Stretching zero-point energy of oxalonitrile

Consider the 3 bonds of oxalonitrile (SMILES N#CC#N), leaving out all other motion: 1 is C–C (1.376 Å, a = 1.82 Å⁻¹); 2 and 3 are C–N (1.152 Å, a = 2.17 Å⁻¹). With Δrᵢ a bond's extension and aᵢ its Morse parameter, let xᵢ = aᵢΔrᵢ ∈ ℝ, pᵢ = −i∂/∂xᵢ and yᵢ = 1 − exp(−xᵢ). Wilson's kinetic matrix and B3LYP/def2-TZVPP force constants, rounded and without couplings under 0.4%, give symmetric matrices g and f. In cm⁻¹, H = p·gp + y·fy, with

p·gp = 9.307p₁² + 12.28(p₂² + p₃²) − 11.1(p₁p₂ + p₁p₃),
y·fy = 54990y₁² + 103000(y₂² + y₃²) + 6170(y₁y₂ + y₁y₃) − 4437y₂y₃.

Bound its lowest eigenvalue E. All claims are about this model, not about experiment.

Bounds, including any figure marked "at least", are rounded outwards (lower ones down, upper ones up); within lower bounds, ε and d·η/2 are rounded up, while the full N is shrunk slightly. The percentages below come from the printed numbers.

Uncoupled, each bond would be a Morse oscillator with energy √(gᵢᵢfᵢᵢ) − gᵢᵢ/4, in all 713.070 + 2·1121.581 = 2956.232. Since |2gᵢⱼpᵢpⱼ| ≤ ε(gᵢᵢpᵢ² + gⱼⱼpⱼ²) for ε = |gᵢⱼ|/√(gᵢᵢgⱼⱼ), and likewise for f, paying for the cross terms leaves the shares (−0.04, 0.48, 0.48) of the gᵢᵢ and (0.918, 0.937, 0.937) of the fᵢᵢ. With a share that is negative, this way of separating the bonds gives no useful bound.

Completing a square with any vector field F(x) gives p·gp ≥ div F − F·g⁻¹F. Take F = N(y − η) for a matrix N with diagonal d, so that div F = Σdᵢ(1 − yᵢ), and put η = f⁻¹d/2. What remains is a quadratic form, and

E ≥ tr N − d·η/2 whenever f − Nᵀg⁻¹N ⪰ 0.

For N = diag(246.3, 710.7, 710.7) that matrix has the pivots 40900, 32000, 22.9, and E ≥ 1667.7 − 2.70. The choice N = √(gf) makes the matrix vanish. Its trace is half the sum of the harmonic frequencies 885.3, 2273.4, 2437.2, which before their rounding is at least 2797.94. It has d = (612.17, 1092.89, 1092.89) and η = (0.00497, 0.00527, 0.00527), whose unrounded values give d·η/2 ≤ 7.29. A rounded version that passes the test exactly is N = [612.17, −319.41, −319.41; −160.91, 1092.88, −43.81; −160.91, −43.81, 1092.88], which gives 2790.64.

From above, take the product of exp(−bᵢ(1 − mᵢ)xᵢ + bᵢyᵢ), with b = (76.87, 91.58, 91.58) and means ⟨y⟩ = m = (0.0059, 0.0054, 0.0054). Its energy is 1474.13 (kinetic) + 1474.20 (variances) + 8.18 (m·fm). Ritz's method multiplies it by polynomials in y. Each distance below is to the best opposite bound, 2790.65 or 2791.04, relative to the anharmonic correction 7.29.

method | bound | distance | time
N diagonal | ≥ 1665.00 | 15400% | 20 ms
N on bonds that meet (7 entries) | ≥ 2728.5 | 858% | 20 ms
N full (9 entries) | ≥ 2790.65 | 5.3% | 3 ms
degree 0 (1 function) | ≤ 2956.6 | 2280% | 20 ms
degree 2 (10 functions) | ≤ 2811.0 | 279% | 20 ms
degree 4 (35 functions) | ≤ 2793.9 | 45% | 20 ms
degree 6 (84 functions) | ≤ 2791.48 | 11% | 30 ms
degree 8 (165 functions) | ≤ 2791.11 | 6.3% | 30 ms
degree 12 (455 functions) | ≤ 2791.04 | 5.3% | 30 ms

So 2790.65 ≤ E ≤ 2791.04 for oxalonitrile, and the uncoupled value is too high by at least 160.

Forcing some entries of N to zero, and maximizing its trace again, shows what the 2 kinds of pair with the largest |NᵢⱼNⱼᵢ| are worth; the loss is the fall in the lower bound. Couplings are relative to the geometric mean of the diagonal, and the correlation of the y's is the Ritz state's.

pairs | bonds | in g | in f | correlation | loss
(1,2) (1,3) | C–C, C–N | −0.519 | 0.041 | −0.316 | 680
(2,3) | C–N, C–N | 0 | −0.022 | −0.008 | 62

Gaps and ratios use the printed bounds unless stated. Intermediate decimals and uncertified values are each rounded from full precision. The final lower bound is that of the full N, kept to eight decimals. The rounded N that is printed proves less.